28 strictly correlated electrons in a super-Gaussian dot with a dome-shaped core

In the continuous plane, 28 electrons have a density ρ that is the sum of a part ∝ (1 − r²/4)² for r < 2, holding 6, and a part ∝ exp(−r³/125), holding 22. Pairs at distance d repel with w = 1/d. V is the least mean repulsion of any plan, a joint distribution of the 28 positions with density ρ.

Bounds on V and on integrals are rounded outwards (lower ones down, upper ones up), and percentages come from the printed numbers unless stated otherwise. The tangent's constant term is rounded down.

For a closed-form bound, project each position stereographically to a unit vector X in three dimensions, with r = 2 on the equator. Then 1/d = cc′/|X − X′| for c² = 4/(4 + r²). By its tangent in |X − X′|² near 1.45², 1/|X − X′| is at least 0.7064 + 0.328 X·X′. The pair sums are squares of Σc and ΣcX less self-terms, and a mean square is at least the squared mean. With ∫ρc ≥ 16.90, ∫ρc² ≤ 11.63 and |∫ρcX| ≥ 0.72, this gives V ≥ ½[0.7064(16.90² − 11.63) + 0.328(0.72² − 11.63)] ≥ 94.

Upper bounds. The mean number N(r) within r is 1, 2, … at r = 0.436, 0.630, 0.790, 0.937, 1.08, 1.23, 1.38, 1.56, 1.79, 2.05, 2.31, 2.55, 2.77, 2.99, 3.20, 3.40, 3.61, 3.82, 4.03, 4.25, 4.48, 4.72, 4.98, 5.28, 5.62, 6.06, 6.69. Cut ρ into 2800 thin annuli of equal weight, deal them into 100 equally likely configurations, optimize each one's angles and rotate it at random. Placing electrons at N(r) = t, 1 + t, 2 + t, … for 0 < t < 1 gives V ≤ 112.914, the zigzag t, 2 − t, 2 + t, 4 − t, 4 + t, … gives 112.750, and annealing the deal gives 112.658 (24 s).

Lower bounds. Suppose w ≥ g = u(r) + u(r′) + Σ_{l≤L} K_l(r, r′) cos lθ at all radii and mutual angles θ, where each kernel K_l is positive semidefinite. Summed over all pairs and self-pairs, its term is a sum of squared multipole moments, which average at least those of ρ (zero for l > 0). So V ≥ 27∫ρu + ½∬ρρK₀ − ½Σ∫ρK_l(r, r). A semidefinite program finds g in 22 radial splines, and interval arithmetic checks it everywhere, lowering it slightly where needed. Gaps to the best plan are relative to its repulsion:
L | unknowns | V ≥ | gap | time | g at r = r′ = 3
0 | 253 | 78.812 | 30% | 5 s | 0.167
1 | 506 | 99.494 | 12% | 9 s | 0.235 + 0.103 cos θ
2 | 759 | 106.965 | 5.1% | 9 s | 0.276 + 0.162 cos θ + 0.053 cos 2θ
3 | 1012 | 110.115 | 2.3% | 11 s | 0.303 + 0.202 cos θ + 0.085 cos 2θ + 0.029 cos 3θ
4 | 1265 | 111.511 | 1.0% | 14 s | 0.322 + 0.234 cos θ + 0.112 cos 2θ + 0.050 cos 3θ + 0.017 cos 4θ
6 | 1771 | 112.382 | 0.24% | 25 s | 0.345 + 0.271 cos θ + 0.142 cos 2θ + 0.075 cos 3θ + 0.037 cos 4θ + 0.016 cos 5θ + 0.005 cos 6θ
8 | 2277 | 112.527 | 0.12% | 35 s | 0.352 + 0.283 cos θ + 0.153 cos 2θ + 0.084 cos 3θ + 0.045 cos 4θ + 0.022 cos 5θ + 0.009 cos 6θ + 0.003 cos 7θ + 0.001 cos 8θ
12 | 3289 | 112.540 | 0.10% | 64 s | 0.352 + 0.284 cos θ + 0.153 cos 2θ + 0.085 cos 3θ + 0.045 cos 4θ + 0.022 cos 5θ + 0.010 cos 6θ + 0.003 cos 7θ + 0.001 cos 8θ
Terms of g under 0.0005 in size are left out.

So 112.540 ≤ V ≤ 112.658. What follows is uncertified. In the best plan, multipole fluctuations account for 3% of the unrounded gap (l = 0), 4% (l = 1), 3% (l = 2), 3% (l = 3), 3% (l = 4) and 2% (l = 5). The rest is any other l, w − g on the plan's pairs, and discretization.

The bound's derivative approximates the Kantorovich potential v = δV/δρ; a trap −v would balance the repulsion. The last three columns are averages over the best plan, for an electron at r and for the count within r:
r | N(r) | ρ | v − v(7.9) | r² × outward force | distance to nearest neighbour | count's variance
0.19 | 0.20 | 1.7 | 10.8 | 0.03 | 0.81 | 0.2
0.33 | 0.58 | 1.7 | 10.6 | 0.16 | 0.81 | 0.2
0.88 | 3.61 | 1.2 | 9.31 | 2.36 | 0.84 | 0.3
1.3 | 6.48 | 0.78 | 8.01 | 5.08 | 0.96 | 0.3
1.9 | 9.44 | 0.31 | 6.41 | 8.24 | 1.2 | 0.6
2.7 | 12.68 | 0.27 | 4.90 | 11.72 | 1.6 | 0.5
3.3 | 15.50 | 0.23 | 4.01 | 14.89 | 1.9 | 0.5
3.9 | 18.39 | 0.19 | 3.24 | 18.73 | 2.1 | 0.5
4.6 | 21.51 | 0.14 | 2.43 | 23.02 | 2.2 | 0.9
5.4 | 24.37 | 0.088 | 1.63 | 26.23 | 2.6 | 0.5
7.1 | 27.40 | 0.018 | 0.409 | 28.50 | 3.6 | 0.3
7.9 | 27.81 | 0.0060 | 0 | 28.71 | 4.2 | 0.2

How closely the rounded series for g follow w at r = r′ = 3 (rounded and not yet lowered, they can slightly exceed it):
θ | w | L = 1 | L = 2 | L = 4 | L = 12
15° | 1.277 | 0.334 | 0.478 | 0.689 | 0.846
30° | 0.644 | 0.324 | 0.443 | 0.572 | 0.620
45° | 0.436 | 0.308 | 0.391 | 0.435 | 0.435
60° | 0.333 | 0.287 | 0.331 | 0.325 | 0.332
75° | 0.274 | 0.262 | 0.272 | 0.259 | 0.273
90° | 0.236 | 0.235 | 0.223 | 0.227 | 0.235
105° | 0.210 | 0.208 | 0.188 | 0.208 | 0.210
120° | 0.192 | 0.184 | 0.169 | 0.191 | 0.193
150° | 0.173 | 0.146 | 0.162 | 0.167 | 0.171
180° | 0.167 | 0.132 | 0.167 | 0.167 | 0.167

Each program's dual is a relaxed pair distribution. In any plan 28 + 2⟨Σ_{i<j} cos lθ⟩ is a mean square, but these distributions need to keep it nonnegative only for l ≤ L:
l | L = 1 | L = 2 | L = 4 | L = 12 | plan
1 | 0.3 | 0.2 | 0.1 | 0.2 | 0.2
2 | −715 | 1.6 | 1.0 | 0.3 | 0.7
3 | 107 | −688 | 0.5 | 3 | 3.0
4 | 745 | 130 | 7 | 2.8 | 2.2
5 | −99 | 74 | −540 | 4 | 5
6 | −647 | 682 | 181 | 13 | 4